Bazley against Temple for masses 1, 1 and 10 and charges −3/2, −1 and 10

In the 3D continuum (ħ = 1), three particles with masses 1, 1 and 10 and charges −3/2, −1 and 10 have
H = p₁²/2 + p₂²/2 + p₃²/20 + 3/(2r₁₂) − 15/r₁₃ − 10/r₂₃.
E is the bottom of the spectrum at zero total momentum, with no exchange symmetry imposed.

Final and intermediate bounds are rounded outwards (lower ones down, upper ones up), with the masses around a fixed centre rounded up. Gaps come from the printed bounds.

1. Bazley's projection. Since p₃² = (p₁ + p₂)² = p₁²/3 − p₂²/2 + (3/2)((2/3)p₁ + p₂)², the kinetic energy is at least that of masses 0.968 and 1.06 around a fixed centre. Without 3/(2r₁₂) the ground state is exp(−14.52r₁₃ − 10.6r₂₃), at −108.9 − 53 = −161.9, and the next level is 159/4 higher. That alone gives E ≥ −161.9. The bare ground state has ⟨r₁₂⟩ = 3/29.04 + 3/21.2 − (3·14.52² + 7·14.52·10.6 + 3·10.6²)/(2·25.12³) ≤ 0.1803, so by Cauchy–Schwarz 3/(2r₁₂) is at least (3/2)/0.1803 times its projector. That lifts this one state and leaves the next level where it is.
E ≥ −161.9 + min((3/2)/0.1803, 159/4) ≥ −153.59. It also shows that H's second level is at least −122.15.

2. Unscreened exponents. For ψ = exp(−13.6r₁₃ − 9.09r₂₃),
Hψ/ψ = −147.173455 − 0.04/r₁₃ − 0.001/r₂₃ + 3/(2r₁₂) − 12.3624·cos θ, with θ the angle at 3.
1/r₁₃ has mean and standard deviation 13.6, and 1/r₂₃ has 9.09; cos θ has mean 0 and variance 1/3. These are independent. Particle 2's cloud has the potential 1/r − (9.09 + 1/r)e^(−18.18r), and ⟨1/r₁₂²⟩ = ∫k dk/((1 + k²/739.84)(1 + k²/330.5124))².
⟨1/r₁₂⟩ = 13.6·9.09·(13.6² + 3·13.6·9.09 + 9.09²)/22.69³ ≈ 6.75668
⟨1/r₁₂²⟩ = 2·123.624²·267.5881/102.3319² − 8·123.624⁴·ln(13.6/9.09)/102.3319³ ≈ 78.5308, so Var(1/r₁₂) ≈ 32.878
⟨1/(r₁₂r₁₃)⟩ = 13.6²·9.09·31.78/22.69² ≈ 103.783, so their covariance is about 11.892
⟨1/(r₁₂r₂₃)⟩ = 9.09²·13.6·36.29/22.69² ≈ 79.2108, so their covariance is about 17.793
⟨cos θ/r₁₂⟩ = 123.624²/22.69³ ≈ 1.3083
H's mean is −147.173455 − 0.04·13.6 − 0.001·9.09 + (3/2)·6.75668, between −137.60 and −137.59, so E ≤ −137.59. Its variance, about (0.04·13.6)² + (0.001·9.09)² + 12.3624²/3 + (9/4)·32.878 − 0.12·11.892 − 0.003·17.793 − 37.0872·1.3083, is at most 75.22.
Temple's inequality, mean − variance/(second level − mean), gives E ≥ −137.60 − 75.22/(137.59 − 122.15) ≥ −142.48.

3. Screened exponents. For ψ = exp(−13.4r₁₃ − 8.4r₂₃),
Hψ/ψ = −137.566 − 0.26/r₁₃ − 0.76/r₂₃ + 3/(2r₁₂) − 11.256·cos θ.
1/r₁₃ has mean and standard deviation 13.4, and 1/r₂₃ has 8.4.
⟨1/r₁₂⟩ = 13.4·8.4·(13.4² + 3·13.4·8.4 + 8.4²)/21.8³ ≈ 6.38622
⟨1/r₁₂²⟩ = 2·112.56²·250.12/109² − 8·112.56⁴·ln(13.4/8.4)/109³ ≈ 70.3388, so Var(1/r₁₂) ≈ 29.555
⟨1/(r₁₂r₁₃)⟩ = 13.4²·8.4·30.2/21.8² ≈ 95.8480, so their covariance is about 10.273
⟨1/(r₁₂r₂₃)⟩ = 8.4²·13.4·35.2/21.8² ≈ 70.0314, so their covariance is about 16.387
⟨cos θ/r₁₂⟩ = 112.56²/21.8³ ≈ 1.2229
H's mean is −137.566 − 0.26·13.4 − 0.76·8.4 + (3/2)·6.38622, between −137.86 and −137.85, so E ≤ −137.85. Its variance, about (0.26·13.4)² + (0.76·8.4)² + 11.256²/3 + (9/4)·29.555 − 0.78·10.273 − 2.28·16.387 − 33.768·1.2229, is at most 74.96.
Temple's inequality gives E ≥ −137.86 − 74.96/(137.85 − 122.15) ≥ −142.64.

4. Retuned exponents, aimed at Temple's bound. For ψ = exp(−13.55r₁₃ − 8.7r₂₃),
Hψ/ψ = −142.610875 − 0.095/r₁₃ − 0.43/r₂₃ + 3/(2r₁₂) − 11.7885·cos θ.
1/r₁₃ has mean and standard deviation 13.55, and 1/r₂₃ has 8.7.
⟨1/r₁₂⟩ = 13.55·8.7·(13.55² + 3·13.55·8.7 + 8.7²)/22.25³ ≈ 6.55982
⟨1/r₁₂²⟩ = 2·117.885²·259.2925/107.9125² − 8·117.885⁴·ln(13.55/8.7)/107.9125³ ≈ 74.1396, so Var(1/r₁₂) ≈ 31.108
⟨1/(r₁₂r₁₃)⟩ = 13.55²·8.7·30.95/22.25² ≈ 99.8616, so their covariance is about 10.976
⟨1/(r₁₂r₂₃)⟩ = 8.7²·13.55·35.8/22.25² ≈ 74.1653, so their covariance is about 17.095
⟨cos θ/r₁₂⟩ = 117.885²/22.25³ ≈ 1.2616
H's mean is −142.610875 − 0.095·13.55 − 0.43·8.7 + (3/2)·6.55982, between −137.80 and −137.79, so E ≤ −137.79. Its variance, about (0.095·13.55)² + (0.43·8.7)² + 11.7885²/3 + (9/4)·31.108 − 0.285·10.976 − 1.29·17.095 − 35.3655·1.2616, is at most 62.18.
Temple's inequality gives E ≥ −137.80 − 62.18/(137.79 − 122.15) ≥ −141.78.

Result: −141.78 ≤ E ≤ −137.85. Relative to the trial state's total binding, 137.85, the gaps are 17.4% (no repulsion), 11.4% (Bazley), 3.4% (Temple, unscreened exponents), 3.5% (Temple, screened exponents) and 2.9% (Temple, retuned exponents). A large basis gives −137.99 (uncertified), 3.79 above the lower bound and 0.14 below the upper. By Eckart's inequality, the ground state's weight in exp(−13.4r₁₃ − 8.4r₂₃) is at least (137.85 − 122.15)/(141.78 − 122.15) ≥ 0.79.

Second case. Three particles with masses 1, 1 and 10 and charges −2, −1 and 20 have
H = p₁²/2 + p₂²/2 + p₃²/20 + 2/r₁₂ − 40/r₁₃ − 20/r₂₃.

1. Bazley's projection. Since p₃² = (p₁ + p₂)² = p₁²/2 − p₂² + 2((1/2)p₁ + p₂)², the kinetic energy is at least that of masses 0.953 and 10/9 around a fixed centre. Without 2/r₁₂ the ground state is exp(−38.12r₁₃ − 200r₂₃/9), at −762.4 − 2000/9 = −44308/45, and the next level is 500/3 higher. That alone gives E ≥ −984.63. The bare ground state has ⟨r₁₂⟩ = 3/76.24 + 3/(400/9) − (3·38.12² + 7·38.12·(200/9) + 3·(200/9)²)/(2·(13577/225)³) ≤ 0.08007, so by Cauchy–Schwarz 2/r₁₂ is at least 2/0.08007 times its projector.
E ≥ −44308/45 + min(2/0.08007, 500/3) ≥ −959.65. It also shows that H's second level is at least −817.96.

2. Unscreened exponents. For ψ = exp(−36.4r₁₃ − 18.2r₂₃),
Hψ/ψ = −910.91 + 0.04/r₁₃ + 0.02/r₂₃ + 2/r₁₂ − 66.248·cos θ, with θ the angle at 3.
1/r₁₃ has mean and standard deviation 36.4, and 1/r₂₃ has 18.2; cos θ has mean 0 and variance 1/3. These are independent. Particle 2's cloud has the potential 1/r − (18.2 + 1/r)e^(−36.4r), and ⟨1/r₁₂²⟩ = ∫k dk/((1 + k²/5299.84)(1 + k²/1324.96))².
⟨1/r₁₂⟩ = 36.4·18.2·(36.4² + 3·36.4·18.2 + 18.2²)/54.6³ ≈ 14.82963
⟨1/r₁₂²⟩ = 2·662.48²·1656.2/993.72² − 8·662.48⁴·ln(36.4/18.2)/993.72³ ≈ 383.7128, so Var(1/r₁₂) ≈ 163.79
⟨1/(r₁₂r₁₃)⟩ = 36.4²·18.2·72.8/54.6² ≈ 588.8711, so their covariance is about 49.073
⟨1/(r₁₂r₂₃)⟩ = 18.2²·36.4·91/54.6² ≈ 368.0444, so their covariance is about 98.145
⟨cos θ/r₁₂⟩ = 662.48²/54.6³ ≈ 2.6963
H's mean is −910.91 + 0.04·36.4 + 0.02·18.2 + 2·14.82963, between −879.44 and −879.43, so E ≤ −879.43. Its variance, about (0.04·36.4)² + (0.02·18.2)² + 66.248²/3 + 4·163.79 + 0.16·49.073 + 0.08·98.145 − 264.992·2.6963, is at most 1422.
Temple's inequality, mean − variance/(second level − mean), gives E ≥ −879.44 − 1422/(879.43 − 817.96) ≥ −902.58.

3. Retuned exponents, aimed at Temple's bound. For ψ = exp(−36.3r₁₃ − 17.5r₂₃),
Hψ/ψ = −893.167 − 0.07/r₁₃ − 0.75/r₂₃ + 2/r₁₂ − 63.525·cos θ.
1/r₁₃ has mean and standard deviation 36.3, and 1/r₂₃ has 17.5.
⟨1/r₁₂⟩ = 36.3·17.5·(36.3² + 3·36.3·17.5 + 17.5²)/53.8³ ≈ 14.39907
⟨1/r₁₂²⟩ = 2·635.25²·1623.94/1011.44² − 8·635.25⁴·ln(36.3/17.5)/1011.44³ ≈ 362.5414, so Var(1/r₁₂) ≈ 155.21
⟨1/(r₁₂r₁₃)⟩ = 36.3²·17.5·71.3/53.8² ≈ 568.0365, so their covariance is about 45.350
⟨1/(r₁₂r₂₃)⟩ = 17.5²·36.3·90.1/53.8² ≈ 346.0533, so their covariance is about 94.070
⟨cos θ/r₁₂⟩ = 635.25²/53.8³ ≈ 2.5914
H's mean is −893.167 − 0.07·36.3 − 0.75·17.5 + 2·14.39907, between −880.04 and −880.03, so E ≤ −880.03. Its variance, about (0.07·36.3)² + (0.75·17.5)² + 63.525²/3 + 4·155.21 − 0.28·45.350 − 3·94.070 − 254.1·2.5914, is at most 1192.
Temple's inequality gives E ≥ −880.04 − 1192/(880.03 − 817.96) ≥ −899.25.

Result: −899.25 ≤ E ≤ −880.03. Relative to the trial state's total binding, 880.03, the gaps are 11.9% (no repulsion), 9.0% (Bazley), 2.6% (Temple, unscreened exponents) and 2.2% (Temple, retuned exponents). A large basis gives −880.80 (uncertified). By Eckart's inequality, the ground state's weight in exp(−36.3r₁₃ − 17.5r₂₃) is at least (880.03 − 817.96)/(899.25 − 817.96) ≥ 0.76.